Three strictly correlated electrons in a nanocrystal of 9 cubes

In continuous space, the density ρ is constant on unit cubes, listed with their lowest corners: A (0,1,0) 0.3, B (0,0,1) 0.45, C (0,1,1) 0.25, D (1,1,1) 0.5, E (2,1,1) 0.1, F (0,0,2) 0.4, G (1,0,2) 0.35, H (0,1,2) 0.15, J (1,1,2) 0.5. Pairs at distance d repel with w = 1/d. V is the least mean repulsion of any plan, a joint distribution of the 3 positions with density ρ.

Bounds on V are rounded outwards (lower ones down, upper ones up). Gaps come from the printed numbers.

With ∫rρ = (3.05, 3.3, 5.6) and ∫r²ρ = 20.900, the mean d² of a pair is at most (20.900 − 51.553/3) ≈ 3.716, which would need a fixed centre of mass. As w is falling and convex in d², V ≥ 1.556.

A plan on cell centres becomes a continuous one, with the same distances, when all particles slide together across their cells. This one gives V ≤ 1.944:
probability | cells | d² | repulsion, rounded
0.3 | AFJ | 5, 5, 2 | 0.4472 + 0.4472 + 0.7071 = 1.6015
0.2 | BDG | 2, 2, 2 | 0.7071 + 0.7071 + 0.7071 = 2.1213
0.15 | BDH | 2, 2, 2 | 0.7071 + 0.7071 + 0.7071 = 2.1213
0.1 | BDJ | 2, 3, 1 | 0.7071 + 0.5774 + 1.0000 = 2.2845
0.05 | CDG | 1, 3, 2 | 1.0000 + 0.5774 + 0.7071 = 2.2845
0.1 | CEG | 4, 3, 3 | 0.5000 + 0.5774 + 0.5774 = 1.6548
0.1 | CFJ | 2, 2, 2 | 0.7071 + 0.7071 + 0.7071 = 2.1213

For a lower bound, take any plan and round each coordinate up or down at random, independently and without bias, to a mesh of spacing h. That adds a variance of h²/6 on average, so if w″ ≤ κ the repulsion rises by at most κh²/6 for each pair and axis, or 3κh²/2 in all. Lowering 1/d to (3c² − d²)/(2c³) for d < c makes κ = 2/c³. Whatever the plan, each cell's weight goes equally to its corners, giving node occupations m. So for any potential u on the nodes, the rounded plan costs at least the mesh bound, Σmu + min(repulsion − Σu), minimized over all their configurations. For h = 1 and c = 2.2, with an optimal u rounded:
y = 1, z = 0, x = 0, 1: m = 0.0375, 0.0375; u = 0.082, 0.146
y = 2, z = 0, x = 0, 1: m = 0.0375, 0.0375; u = 0.007, 0.082
y = 0, z = 1, x = 0, 1: m = 0.05625, 0.05625; u = 0.166, 0.279
y = 1, z = 1, x = 0, 1, 2, 3: m = 0.125, 0.1875, 0.075, 0.0125; u = 0.307, 0.435, 0.313, 0.054
y = 2, z = 1, x = 0, 1, 2, 3: m = 0.06875, 0.13125, 0.075, 0.0125; u = 0.228, 0.341, 0.234, 0
y = 0, z = 2, x = 0, 1, 2: m = 0.10625, 0.15, 0.04375; u = 0.244, 0.38, 0.25
y = 1, z = 2, x = 0, 1, 2, 3: m = 0.15625, 0.325, 0.18125, 0.0125; u = 0.408, 0.554, 0.414, 0.118
y = 2, z = 2, x = 0, 1, 2, 3: m = 0.05, 0.175, 0.1375, 0.0125; u = 0.306, 0.442, 0.312, 0.054
y = 0, z = 3, x = 0, 1, 2: m = 0.05, 0.09375, 0.04375; u = 0.146, 0.223, 0.146
y = 1, z = 3, x = 0, 1, 2: m = 0.06875, 0.175, 0.10625; u = 0.251, 0.379, 0.257
y = 2, z = 3, x = 0, 1, 2: m = 0.01875, 0.08125, 0.0625; u = 0.174, 0.285, 0.18
Rounded down, Σmu is 0.9925 and the minimum is 0.3814, with particles at (1, 1, 1), (0, 1, 2) and (2, 2, 3).

Finer meshes, with upper bounds from sliding plans across cells of side h (the best of which stands for V in gap/V), give
h | nodes | c | mesh bound | 3κh²/2, rounded up | V ≥ | V ≤ | gap/V | time
1 | 34 | 2.2 | 1.373 | 0.282 | 1.091 | 1.944 | 51% | 0.02 s
1/2 | 153 | 1.9 | 1.547 | 0.110 | 1.437 | 1.717 | 17% | 0.3 s
1/3 | 412 | 1.7 | 1.606 | 0.068 | 1.538 | 1.686 | 8.8% | 6 s
None of these lower bounds beats the first one, from the moments.

Averages over the finest plan (uncertified):
one electron in | the others' centre | nearest neighbour
A, around (0.5, 1.5, 0.5) | (1.1, 1.0, 2.3) | 1.9
B, around (0.5, 0.5, 1.5) | (1.3, 1.4, 2.1) | 1.6
C, around (0.5, 1.5, 1.5) | (1.4, 0.9, 2.1) | 1.6
D, around (1.5, 1.5, 1.5) | (0.8, 0.9, 2.1) | 1.6
E, around (2.5, 1.5, 1.5) | (0.7, 1.0, 2.0) | 1.9
F, around (0.5, 0.5, 2.5) | (1.2, 1.4, 1.5) | 1.6
G, around (1.5, 0.5, 2.5) | (0.8, 1.3, 1.6) | 1.6
H, around (0.5, 1.5, 2.5) | (1.3, 0.9, 1.6) | 1.6
J, around (1.5, 1.5, 2.5) | (0.8, 0.9, 1.6) | 1.6